Ising network of seven spins with a staggered mode

With Pauli matrices X, Y, Z, and no cut-off on the quanta, whose energy is the unit,
H = h + a†a + gV(a + a†), g = 0.2,
h = 0.5(X₁ + X₂ + X₃ + X₄ + X₅ + X₆ + X₇) + Z₁Z₂ + Z₂Z₃ + Z₃Z₄ + Z₃Z₇ + Z₄Z₅ + Z₅Z₆ + Z₅Z₇ + Z₆Z₇,
V = X₁ − X₂ + X₃ − X₄ + X₅ + X₆ − X₇.
Enclose the lowest energy E.

Bounds are rounded outwards (lower ones down, upper ones up). Gaps come from the printed numbers.

h has the lowest level −6.959. With |A|² = A†A, dropping |a + gV|² leaves h − 0.04V² ≥ −7.235, where
V² = 7 − 2(X₁X₂ − X₁X₃ + X₁X₄ − X₁X₅ − X₁X₆ + X₁X₇ + X₂X₃ − X₂X₄ + X₂X₅ + X₂X₆ − X₂X₇ + X₃X₄ − X₃X₅ − X₃X₆ + X₃X₇ + X₄X₅ + X₄X₆ − X₄X₇ − X₅X₆ + X₅X₇ + X₆X₇).
The bound ignores the commutators
C = [h, V] = 2i(Y₁Z₂ − Z₁Y₂ − Y₂Z₃ + Z₂Y₃ + Y₃Z₄ − Z₃Y₄ + Y₃Z₇ − Z₃Y₇ − Y₄Z₅ + Z₄Y₅ + Y₅Z₆ + Z₅Y₆ + Y₅Z₇ − Z₅Y₇ + Y₆Z₇ − Z₆Y₇),
D = [V, C] = −8(Y₁Y₂ + Z₁Z₂ + Y₂Y₃ + Z₂Z₃ + Y₃Y₄ + Z₃Z₄ + Y₃Y₇ + Z₃Z₇ + Y₄Y₅ + Z₄Z₅ − Y₅Y₆ + Z₅Z₆ + Y₅Y₇ + Z₅Z₇ + Y₆Y₇ + Z₆Z₇),
C†C = 64 − 8(X₁X₂ − Y₁Y₃ − Z₁Z₃ + X₂X₃ − Y₂Y₄ − Z₂Z₄ − Y₂Y₇ − Z₂Z₇ + X₃X₄ − Y₃Y₆ − Z₃Z₆ + X₃X₇ + X₄X₅ + Y₄Y₆ − Z₄Z₆ − X₅X₆ − Y₅Y₆ − Z₅Z₆ + X₅X₇ + Y₅Y₇ − Z₅Z₇ + X₆X₇ + Y₆Y₇ − Z₆Z₇) + 16(Y₃Y₅ + Z₃Z₅ + Y₄Y₇ + Z₄Z₇) + 8(Y₁Z₂Y₃Z₄ − Y₁Z₂Z₃Y₄ − Z₁Y₂Y₃Z₄ + Z₁Y₂Z₃Y₄ + Y₁Z₂Y₃Z₇ − Y₁Z₂Z₃Y₇ − Z₁Y₂Y₃Z₇ + Z₁Y₂Z₃Y₇ − Y₁Z₂Y₄Z₅ + Y₁Z₂Z₄Y₅ + Z₁Y₂Y₄Z₅ − Z₁Y₂Z₄Y₅ + Y₁Z₂Y₅Z₆ + Y₁Z₂Z₅Y₆ − Z₁Y₂Y₅Z₆ − Z₁Y₂Z₅Y₆ + Y₁Z₂Y₅Z₇ − Y₁Z₂Z₅Y₇ − Z₁Y₂Y₅Z₇ + Z₁Y₂Z₅Y₇ + Y₁Z₂Y₆Z₇ − Y₁Z₂Z₆Y₇ − Z₁Y₂Y₆Z₇ + Z₁Y₂Z₆Y₇ + Y₂Z₃Y₄Z₅ − Y₂Z₃Z₄Y₅ − Z₂Y₃Y₄Z₅ + Z₂Y₃Z₄Y₅ − Y₂Z₃Y₅Z₆ − Y₂Z₃Z₅Y₆ + Z₂Y₃Y₅Z₆ + Z₂Y₃Z₅Y₆ − Y₂Z₃Y₅Z₇ + Y₂Z₃Z₅Y₇ + Z₂Y₃Y₅Z₇ − Z₂Y₃Z₅Y₇ − Y₂Z₃Y₆Z₇ + Y₂Z₃Z₆Y₇ + Z₂Y₃Y₆Z₇ − Z₂Y₃Z₆Y₇ + Y₃Z₄Y₅Z₆ + Y₃Z₄Z₅Y₆ − Z₃Y₄Y₅Z₆ − Z₃Y₄Z₅Y₆ − Y₃Y₄Z₅Z₇ − Y₃Z₄Z₅Y₇ − Z₃Y₄Y₅Z₇ − Z₃Z₄Y₅Y₇ + Y₃Z₄Y₆Z₇ − Y₃Z₄Z₆Y₇ − Z₃Y₄Y₆Z₇ + Z₃Y₄Z₆Y₇ + Y₃Y₅Z₆Z₇ + Y₃Z₅Y₆Z₇ − Z₃Y₅Z₆Y₇ − Z₃Z₅Y₆Y₇ − Y₄Z₅Y₆Z₇ + Y₄Z₅Z₆Y₇ + Z₄Y₅Y₆Z₇ − Z₄Y₅Z₆Y₇) + 16(Y₃Z₄Y₅Z₇ + Z₃Y₄Z₅Y₇).

Eigenstates have ⟨[H, Va]⟩ = ⟨(C − V)a − gV²⟩ = 0. Adding cg times this and its adjoint turns the square into |a + g(1 − c)V − gcC|², and leaves h − g²[(1 + c²)V² − c(1 − c)D + c²C†C]. Its lowest level, a lower bound on E for any c, is at least −7.161 at c = 0.05, −7.119 at 0.1, −7.109 at 0.15, −7.129 at 0.2 and −7.182 at 0.25 (near the best of eleven values tried, 80 ms in all). For c = 0.15 the operator is
h − 0.0409V² + 0.0051D − 0.0009C†C.

The adiabatic bound works with the coordinate q = (a + a†)/2 instead. The zero-point energy of an oscillator of frequency κ gives a†a ≥ (1 − κ²)q² − (1 − κ)/2, and what is left can be minimized at each q. The lowest level of h + 0.4qV is concave in q, so it lies above its chords, and its slope is at most 2.8 in size. At q = −1.6, −1.4, …, 1.6 it is at least −7.198, −7.001, −6.857, −6.782, −6.762, −6.778, −6.819, −6.88, −6.96, −7.057, −7.17, −7.301, −7.45, −7.618, −7.805, −8.012, −8.24. With κ = 0.6 the worst piece is −6.908 − 0.655q + 0.64q² − 0.2, at q ≈ 0.512, so E ≥ −7.276. A finer and wider grid gives −7.269 at κ = 0.65, and a coherent state at q = 0.3 gives E ≤ −7.020.

Ritz gives −7.047 with 1 quantum, −7.0627 with 2 and −7.065363 with 4. From below, E ≥ x if every 128×128 pivot Fₙ = h + n − x − (n + 1)g²VFₙ₊₁⁻¹V is positive, where a completed square shows Fₙ ≥ n/2 for large n. With that and Ritz at 19 quanta, E is in [−7.0653993, −7.0653992] (0.6 s). Relative to the shift from h's level (≈ 0.106) the gaps are 160% (square), 41% (commutator) and 192% (adiabatic).

uncertified means | h | V² | D | C†C
lowest level at c = 0 | −6.92 | 7.84 | 44.78 | 101.12
at c = 0.15 | −6.93 | 7.46 | 43.10 | 101.12
Ritz state, with ⟨a†a⟩ ≈ 0.093 | −6.90 | 7.16 | 41.94 | 102.76

As g varies, with the lower bounds on the left:
g | square | commutator (c) | adiabatic (κ) | E | coherent state
0.05 | −6.975 | −6.968 (0.15) | −7.019 (0.94) | [−6.965, −6.964] | −6.962
0.1 | −7.022 | −6.993 (0.15) | −7.089 (0.85) | [−6.983, −6.982] | −6.972
0.15 | −7.106 | −7.037 (0.15) | −7.171 (0.75) | [−7.015, −7.014] | −6.990
0.2 | −7.235 | −7.109 (0.15) | −7.269 (0.65) | [−7.066, −7.065] | −7.020
0.3 | −7.758 | −7.443 (0.15) | −7.574 (0.35) | [−7.301, −7.300] | −7.172
0.4 | −9.652 | −9.395 (0.1) | −9.711 (0.05) | [−9.258, −9.257] | −9.217